Energy bounds for the spin-1 transverse-field Ising chain with silver-mean bonds

An infinite chain has spins Sₙ of length 1 (ħ = 1). A bond of type A adds −0.5 SˣₙSˣₙ₊₁ to H, and one of type B adds −SˣₙSˣₙ₊₁. Each site adds −0.5 Sᶻₙ. The letters are those of the infinite word that A → AAB, B → A generates. Bound the ground-state energy per site, e.

Bounds are rounded outwards (lower ones down, upper ones up). Gaps come from the printed bounds.

The word begins AABAABAAABAABAAABAABAABA. The letter counts transform by [[2, 1], [1, 0]], with leading eigenvalue 1 + √2, so A and B have frequencies √2/2 and (2 − √2)/2. Counting longer words in the substituted ones gives theirs likewise. Share each term equally among the windows of three spins that hold it. H is the sum of the windows' operators, so e is at least the mean of their lowest levels.

bonds | frequency | operator | lowest level
AA | −1 + √2 | −0.25 Sˣ₁Sˣ₂ − 0.25 Sˣ₂Sˣ₃ − (1/6) Sᶻ₁ − (1/6) Sᶻ₂ − (1/6) Sᶻ₃ | −0.6448
AB | (2 − √2)/2 | −0.25 Sˣ₁Sˣ₂ − 0.5 Sˣ₂Sˣ₃ − (1/6) Sᶻ₁ − (1/6) Sᶻ₂ − (1/6) Sᶻ₃ | −0.8504
BA | (2 − √2)/2 | −0.5 Sˣ₁Sˣ₂ − 0.25 Sˣ₂Sˣ₃ − (1/6) Sᶻ₁ − (1/6) Sᶻ₂ − (1/6) Sᶻ₃ | −0.8504

So e ≥ −0.7653.

On four spins equal shares give −0.7620. Shares may depend on the word, if they still add up along the chain. These optimized and rounded ones do better:

bonds | frequency | operator | lowest level
AAA | (−4 + 3√2)/2 | −0.1 Sˣ₁Sˣ₂ − 0.3 Sˣ₂Sˣ₃ − 0.1 Sˣ₃Sˣ₄ − 0.05 Sᶻ₁ − 0.2 Sᶻ₂ − 0.2 Sᶻ₃ − 0.05 Sᶻ₄ | −0.6316
AAB | (2 − √2)/2 | −0.1 Sˣ₁Sˣ₂ − 0.4 Sˣ₂Sˣ₃ − 0.5 Sˣ₃Sˣ₄ − 0.05 Sᶻ₁ − 0.25 Sᶻ₂ − 0.3 Sᶻ₃ − 0.15 Sᶻ₄ | −1.1497
ABA | (2 − √2)/2 | 0 | 0
BAA | (2 − √2)/2 | −0.5 Sˣ₁Sˣ₂ − 0.4 Sˣ₂Sˣ₃ − 0.1 Sˣ₃Sˣ₄ − 0.15 Sᶻ₁ − 0.3 Sᶻ₂ − 0.25 Sᶻ₃ − 0.05 Sᶻ₄ | −1.1497

So e ≥ −0.7502.

From above, cut the chain into blocks in symmetrized ground states, so that cut bonds average to zero. For example, open blocks have ground energies −1.068 for A, −1.307 for B, −2.269 for AAA, −2.585 for AAB and −2.619 for ABA. Optimized cuts give e ≤ −0.598 for blocks of up to 2 spins, −0.654 for 4, −0.687 for 6, −0.702 for 8 and −0.712 for 10. With up to six, the main blocks are BAABA (36% of the spins), ABAAB (36%) and AABA (13%). After 8 substitutions A and B become blocks of 1393 and 577 spins that tile the chain with the frequencies of A and B. On them, matrix-product states of bond dimension 16 have energies of at most −1041.17 and −430.71, so the mean energy over the mean length gives e ≤ −0.7472.

In the optimized lower bounds below, each window may pass to the next any operator on their common spins, which can beat the shares printed above. A gap is the distance to −0.7472, as a fraction of |e| ≈ 0.7472.

spins | words | equal shares | gap | optimized | gap | time
3 | 3 | −0.7653 | 2.4% | −0.7528 | 0.75% | 0.1 s
4 | 4 | −0.7620 | 2.0% | −0.7486 | 0.19% | 0.3 s

Hence −0.7486 ≤ e ≤ −0.7472. The lower bound comes from the optimized windows of four spins in this table, by a separate certificate that is not printed.